Choosing moments to bound the energy of the anion of 4-pyrone in the extended Hubbard model

The neutral parent is C₅H₄O₂, with the SMILES O=C1C=COC=C1. Its seven heavy atoms, numbered in that order, have one π orbital each, and the seven bonds are 1–2–…–7 and 2–7. The Hamiltonian is H = −t Σ hᵢⱼ + Σ εᵢnᵢ + U Σ nᵢ↑nᵢ↓ + V Σ (nᵢ − zᵢ)(nⱼ − zⱼ), where hᵢⱼ = Σσ (c†ᵢσ cⱼσ + h.c.) hops along a bond. Here t = 1, U = 4 and V = 1.5 on the bonds, so energies are in units of t. The site energy εᵢ is −1 on oxygen 1, −4 on oxygen 5, and 0 elsewhere. The core charge zᵢ is 2 on atom 5, and 1 elsewhere.

E₀ is the lowest energy of this finite lattice model with nine π electrons. Which of 10 families of constraints raise a lower bound on it most?

Bounds are rounded outwards (lower ones down, upper ones up). Unless stated otherwise, gaps and percentages come from the printed numbers.

The Hückel levels are −4.474, −2.073, −1, −0.878, 0.514, 1 and 1.911, so nine free electrons leave an open shell, with one in the orbital at 0.514, at a total of −16.34. With the interaction, the best determinant found gives E₀ ≤ −6.1361, and a Lanczos vector of spin 1/2 over 735 determinants gives E₀ ≤ −6.6099. Their difference, 0.4738, serves as the correlation energy.

A ground state chosen with total Sᶻ = ½ makes the matrix ⟨A†B⟩ positive semidefinite for A, B in any list of operators, and has ⟨A†(Σnᵢ − 9)⟩ = ⟨A†(Sᶻ − ½)⟩ = 0, so the least ⟨H⟩ under these conditions is a lower bound. The first list has 1, cᵢσ, nᵢ, nᵢ↑nᵢ↓, cᵢ↑cᵢ↓, the spins Sᵢ and their adjoints. Averaging over the symmetry (3↔7, 4↔6) leaves 178 unknown moments, and the bound is −9.1215. No state has the optimal moments found. They make atom 3 empty, single and double with probabilities p₀ = 0.000, p₁ = 0.937 and p₂ = 0.063, for which Cauchy–Schwarz limits √(⟨h₂₃⟩² + ⟨h₃₄⟩²) to √(8p₁)(√p₀ + √p₂) = 0.69, yet they have √(0.981² + 1.531²) = 1.82.

At atom 2 the equations of motion are
  [c₂↑, H] = −c₁↑ − c₃↑ − c₇↑ + 4n₂↓c₂↑ + φc₂↑,
  [n₂↓c₂↑, H] = 4n₂↓c₂↑ + φn₂↓c₂↑ − (n₂↓c₁↑ − S⁻₂c₁↓ + c†₁↓c₂↑c₂↓) − (n₂↓c₃↑ − S⁻₂c₃↓ + c†₃↓c₂↑c₂↓) − (n₂↓c₇↑ − S⁻₂c₇↓ + c†₇↓c₂↑c₂↓),
where φ = 1.5(n₁ − 1) + 1.5(n₃ − 1) + 1.5(n₇ − 1) is the potential of the other atoms.
They suggest some of these 10 candidates, each taken together with adjoints, spin-rotated images and i ↔ j:
- Hubbard operators: nᵢ↓cᵢ↑ on the 7 atoms
- bond hops: c†ᵢσ cⱼσ′ on the 7 bonds
- bond pairs: cᵢσ cⱼσ′ on the 7 bonds
- spin-dressed electrons: Sᶻᵢcⱼ↑ + S⁻ᵢcⱼ↓ on the 7 bonds
- charge-dressed electrons: nᵢcⱼ↑ on the 7 bonds
- spin twists: Sᵢ×Sⱼ on the 7 bonds
- spin-dressed Hubbard operators: Sᶻᵢ(nⱼ↓ − ½)cⱼ↑ + S⁻ᵢ(nⱼ↑ − ½)cⱼ↓ on the 7 bonds
- distant spin dressings: Sᶻᵢcₖ↑ + S⁻ᵢcₖ↓ on the 8 pairs i, k two bonds apart
- distant charge dressings: nᵢcₖ↑ on the 8 pairs i, k two bonds apart
- three-site density matrices: ρ ⪰ 0 on the 8 connected triples

Each round tries every candidate left. The table gives the share of the remaining gap that it closes, and the best is kept. A row ends when its family is kept. We stop after six rounds. Figures for sets whose bounds aren't printed use unrounded values.

candidate | round 1 | round 2 | round 3 | round 4 | round 5 | round 6
Hubbard operators | 22% | 3% | 13% | 12% | 36%
bond hops | 72%
bond pairs | 26% | 18% | 4% | 2% | 0.2% | 0.1%
spin-dressed electrons | 0.4% | 11% | 18%
charge-dressed electrons | 32% | 4% | 6% | 20%
spin twists | 0.1% | 1% | 6% | 3% | 1% | 1%
spin-dressed Hubbard operators | 0.1% | <0.1% | 6% | 17% | 17% | 19%
distant spin dressings | 0.2% | 1% | 3% | 7% | 11% | 17%
distant charge dressings | 15% | 3% | 3% | 12% | 14% | 25%
three-site density matrices | 72% | 42%

round | added | moments | largest block | seconds for the kept set | E₀ ≥ | gap/correlation energy
1 | bond hops | 455 | 30 | 0.7 | −7.3117 | 148%
2 | three-site density matrices | 1076 | 30 | 3.4 | −7.0159 | 86%
3 | spin-dressed electrons | 1170 | 30 | 4.1 | −6.9434 | 70%
4 | charge-dressed electrons | 1368 | 30 | 5.2 | −6.8766 | 56%
5 | Hubbard operators | 1472 | 30 | 6.4 | −6.7806 | 36%
6 | distant charge dressings | 1908 | 34 | 10 | −6.7387 | 27%

The spin-dressed electrons work together with the bond hops: they raise the bound by 0.009 in round 1, but by 0.076 in round 2. Once the bond hops are in, the gain from three-site density matrices falls from 1.804 to 0.2958. Leaving one family out of the final set multiplies its gap by 1.03 (bond hops), 1.38 (three-site density matrices), 1.54 (spin-dressed electrons), 1.72 (charge-dressed electrons), 1.79 (Hubbard operators) and 1.33 (distant charge dressings).

Here are some uncertified moments of the optima found, beside the symmetry-averaged trial state's. Some spin correlations are left out.

moment | round 1 | round 2 | round 6 | trial state
⟨n₁⟩ | 1.508 | 1.575 | 1.617 | 1.651
⟨n₂⟩ | 0.971 | 0.989 | 0.988 | 0.998
⟨n₃⟩ | 1.162 | 1.139 | 1.131 | 1.110
⟨n₄⟩ | 1.208 | 1.186 | 1.164 | 1.138
⟨n₅⟩ | 1.779 | 1.785 | 1.806 | 1.856
⟨n₁↑n₁↓⟩ | 0.515 | 0.581 | 0.623 | 0.656
⟨n₂↑n₂↓⟩ | 0.182 | 0.206 | 0.207 | 0.209
⟨n₃↑n₃↓⟩ | 0.232 | 0.228 | 0.230 | 0.228
⟨n₄↑n₄↓⟩ | 0.261 | 0.244 | 0.229 | 0.211
⟨n₅↑n₅↓⟩ | 0.782 | 0.789 | 0.809 | 0.856
⟨h₁₂⟩ | 1.187 | 1.118 | 1.080 | 1.067
⟨h₂₃⟩ | 0.967 | 1.019 | 0.960 | 0.935
⟨h₃₄⟩ | 1.172 | 1.182 | 1.218 | 1.330
⟨h₄₅⟩ | 0.665 | 0.641 | 0.565 | 0.460
⟨S₁·S₂⟩ | – | −0.133 | −0.107 | −0.101
⟨S₂·S₃⟩ | – | −0.181 | −0.157 | −0.141
⟨S₃·S₄⟩ | – | −0.292 | −0.297 | −0.340
⟨S₄·S₅⟩ | – | −0.026 | −0.017 | 0.002

The mean occupations per one-electron orbital, each rounded on its own, are:

level | round 1 | round 2 | round 6 | trial state
−4.474 | 1.963 | 1.967 | 1.971 | 1.982
−2.073 | 1.964 | 1.946 | 1.966 | 1.972
−1.000 | 1.962 | 1.975 | 1.873 | 1.858
−0.878 | 1.827 | 1.851 | 1.866 | 1.898
0.514 | 0.674 | 0.765 | 0.859 | 1.016
1.000 | 0.564 | 0.472 | 0.367 | 0.167
1.911 | 0.047 | 0.025 | 0.098 | 0.107

With the multipliers checked in interval arithmetic, the families kept give −6.7387 ≤ E₀ ≤ −6.6099. For other values of V, here is the bracket with the first list and Hubbard operators, and the share of it that one more family closes.

V | 0 | 0.5 | 1 | 2 | 4
E₀ ≤ | −5.641 | −5.887 | −6.200 | −7.162 | −12.263
E₀ ≥ | −6.169 | −6.773 | −7.546 | −9.947 | −18.219
bond hops | 24% | 49% | 59% | 68% | 42%
bond pairs | 0% | 17% | 13% | 16% | 39%
spin-dressed electrons | 66% | 36% | 20% | 5% | 5%
charge-dressed electrons | 34% | 57% | 66% | 69% | 76%
spin twists | 0% | 0% | 0% | 0% | <0.1%
spin-dressed Hubbard operators | 36% | 19% | 8% | 2% | 3%
distant spin dressings | 20% | 12% | 8% | 1% | 2%
distant charge dressings | 5% | 26% | 39% | 54% | 44%
three-site density matrices | 57% | 67% | 71% | 71% | 81%